30 free fermions in a floor plan of nine rectangles

· · A B ·
C D E F G
H I · · ·

The lettered columns are 2, 2, 2, 2 and 2 wide, and the rows, from the top, 2, 3 and 1 high. Spinless fermions fill the lowest 30 levels λₙ of the continuum −∇² in their union, which has hard walls. Bound each level and the total energy. Do these levels obey Pólya's conjecture?

Bounds are rounded outwards (lower ones down, upper ones up), and the levels' ratios to Pólya's bound are rounded down. Gaps and percentages come from the printed bounds.

With area 42, the Li–Yau bound on the sum is 2π×30²/42 ≥ 134.6. Cutting the region into rectangles, and freeing each side that isn't entirely wall, lowers every level. A rectangle's levels are π² times the sum of (half-waves/length)² along x and y:

piece | size | hard on | levels/π²
ABEF | 4×5 | bottom, top | 0 + (1/5)² = 1/25; (1/4)² + (1/5)² = 41/400; 0 + (2/5)² = 4/25; (1/4)² + (2/5)² = 89/400; (1/2)² + (1/5)² = 29/100; 0 + (3/5)² = 9/25; (1/2)² + (2/5)² = 41/100; (1/4)² + (3/5)² = 169/400; (3/4)² + (1/5)² = 241/400; (1/2)² + (3/5)² = 61/100; 0 + (4/5)² = 16/25; (1/4)² + (4/5)² = 281/400; (3/4)² + (2/5)² = 289/400; (1/2)² + (4/5)² = 89/100; (3/4)² + (3/5)² = 369/400; 0 + 1 = 1; too high: 1 + (1/5)² = 26/25
CDHI | 4×4 | left, bottom, top | (1/8)² + (1/4)² = 5/64; (3/8)² + (1/4)² = 13/64; (1/8)² + (1/2)² = 17/64; (3/8)² + (1/2)² = 25/64; (5/8)² + (1/4)² = 29/64; (1/8)² + (3/4)² = 37/64; (5/8)² + (1/2)² = 41/64; (3/8)² + (3/4)² = 45/64; (7/8)² + (1/4)² = 53/64; (5/8)² + (3/4)² = 61/64; too high: (1/8)² + 1 = 65/64
G | 2×3 | right, bottom, top | (1/4)² + (1/3)² = 25/144; (1/4)² + (2/3)² = 73/144; (3/4)² + (1/3)² = 97/144; (3/4)² + (2/3)² = 145/144; too high: (1/4)² + 1 = 17/16

Hard partitions raise every level:

piece | size | levels/π²
ABEF | 4×5 | (1/4)² + (1/5)² = 41/400; (1/4)² + (2/5)² = 89/400; (1/2)² + (1/5)² = 29/100; (1/2)² + (2/5)² = 41/100; (1/4)² + (3/5)² = 169/400; (3/4)² + (1/5)² = 241/400; (1/2)² + (3/5)² = 61/100; (1/4)² + (4/5)² = 281/400; (3/4)² + (2/5)² = 289/400; (1/2)² + (4/5)² = 89/100; (3/4)² + (3/5)² = 369/400; 1 + (1/5)² = 26/25; (1/4)² + 1 = 17/16; 1 + (2/5)² = 29/25; (3/4)² + (4/5)² = 481/400; (1/2)² + 1 = 5/4; too high: 1 + (3/5)² = 34/25
CDHI | 4×4 | (1/4)² + (1/4)² = 1/8; (1/4)² + (1/2)² = 5/16; (1/2)² + (1/4)² = 5/16; (1/2)² + (1/2)² = 1/2; (1/4)² + (3/4)² = 5/8; (3/4)² + (1/4)² = 5/8; (1/2)² + (3/4)² = 13/16; (3/4)² + (1/2)² = 13/16; (1/4)² + 1 = 17/16; 1 + (1/4)² = 17/16; (3/4)² + (3/4)² = 9/8; (1/2)² + 1 = 5/4; 1 + (1/2)² = 5/4; too high: (3/4)² + 1 = 25/16
G | 2×3 | (1/2)² + (1/3)² = 13/36; (1/2)² + (2/3)² = 25/36; 1 + (1/3)² = 10/9; (1/2)² + 1 = 5/4; too high: 1 + (2/3)² = 13/9

Crouzeix–Raviart levels μₙ on triangles of diameter at most h give 1/λₙ ≤ 1/μₙ + (0.1893h)² (Liu). This proves λ₃₇ ≥ 13.5, which lets the Lehmann–Goerisch method turn 36 piecewise polynomial Ritz functions into lower bounds. Level by level, there are four lower bounds and two upper ones:

n | ≥ cut | ≥ enclosing 10×6 box | ≥ Liu | ≥ Lehmann | ≤ Ritz | ≤ partitioned
1 | 0.39 | 0.37 | 0.75 | 0.75346 | 0.75347 | 1.02
2 | 0.77 | 0.66 | 1.06 | 1.07173 | 1.07175 | 1.24
3 | 1.01 | 1.16 | 1.65 | 1.66570 | 1.66572 | 2.20
4 | 1.57 | 1.19 | 1.92 | 1.92776 | 1.92777 | 2.87
5 | 1.71 | 1.49 | 2.52 | 2.53509 | 2.53511 | 3.09
6 | 2.00 | 1.85 | 2.90 | 2.91914 | 2.91915 | 3.09
7 | 2.19 | 1.98 | 3.02 | 3.04389 | 3.04390 | 3.57
8 | 2.62 | 2.56 | 3.68 | 3.70433 | 3.70434 | 4.05
9 | 2.86 | 2.67 | 3.91 | 3.93884 | 3.93886 | 4.17
10 | 3.55 | 2.74 | 4.22 | 4.25540 | 4.25541 | 4.94
11 | 3.85 | 2.86 | 4.64 | 4.68316 | 4.68318 | 5.95
12 | 4.04 | 3.35 | 5.07 | 5.11511 | 5.11512 | 6.03
13 | 4.16 | 3.56 | 5.33 | 5.38579 | 5.38581 | 6.17
14 | 4.47 | 3.82 | 5.84 | 5.89377 | 5.89378 | 6.17
15 | 5.00 | 4.04 | 6.13 | 6.18658 | 6.18659 | 6.86
16 | 5.70 | 4.48 | 6.42 | 6.48929 | 6.48931 | 6.94
17 | 5.94 | 4.64 | 6.69 | 6.76508 | 6.76511 | 7.14
18 | 6.02 | 4.78 | 6.93 | 7.00499 | 7.00501 | 8.02
19 | 6.31 | 4.93 | 7.24 | 7.32539 | 7.32541 | 8.02
20 | 6.32 | 5.11 | 7.79 | 7.88656 | 7.88659 | 8.79
21 | 6.64 | 5.27 | 8.14 | 8.23916 | 8.23924 | 9.11
22 | 6.93 | 5.93 | 8.31 | 8.41273 | 8.41281 | 10.27
23 | 6.93 | 5.96 | 8.86 | 8.98441 | 8.98444 | 10.49
24 | 7.13 | 6.02 | 9.16 | 9.31961 | 9.31969 | 10.49
25 | 8.17 | 6.59 | 9.78 | 9.93771 | 9.93790 | 10.49
26 | 8.78 | 6.85 | 10.23 | 10.39668 | 10.39680 | 10.97
27 | 9.10 | 6.95 | 10.34 | 10.50345 | 10.50389 | 11.11
28 | 9.40 | 7.24 | 10.44 | 10.60747 | 10.60761 | 11.45
29 | 9.86 | 7.30 | 10.62 | 10.80058 | 10.80096 | 11.87
30 | 9.93 | 7.41 | 10.86 | 11.04494 | 11.04514 | 12.34

Below, bracketing sums the cut and partitioned columns, and the finer Liu row and the last row sum theirs. The other rows are separate runs. Rows with a polynomial degree use Lehmann–Goerisch and Ritz, on meshes that are plain or graded towards the re-entrant corners. Liu's totals are compared with the last upper bound.

method | size | total ≥ | total ≤ | gap/upper | time
bracketing | 3 and 3 pieces | 153 | 209 | 27% | –
Liu, h = 0.71 | 854 edges | 157.8 | – | 16% | 0.2 s
Liu, h = 0.18 | 14072 edges | 184.4 | – | 1.3% | 4.3 s
degree 2 | 263 functions | no bound, as Ritz value 36 is 13.86 | 192.9 | – | 30 ms
degree 3 | 616 functions | 185.1 | 187.3 | 1.2% | 70 ms
degree 3, graded | 922 functions | 185.8 | 187.2 | 0.75% | 0.1 s
degree 5, graded | 3506 functions | 186.7978 | 186.7999 | 0.0011% | 0.5 s

Pólya's λₙ ≥ 4πn/42 holds for all 30: in order, the levels are at least 2.51, 1.79, 1.85, 1.61, 1.69, 1.62, 1.45, 1.54, 1.46, 1.42, 1.42, 1.42, 1.38, 1.40, 1.37, 1.35, 1.33, 1.30, 1.28, 1.31, 1.31, 1.27, 1.30, 1.29, 1.32, 1.33, 1.30, 1.26, 1.24, 1.23 times as high. Summed, it would give 139.1, or 74% of the last upper bound.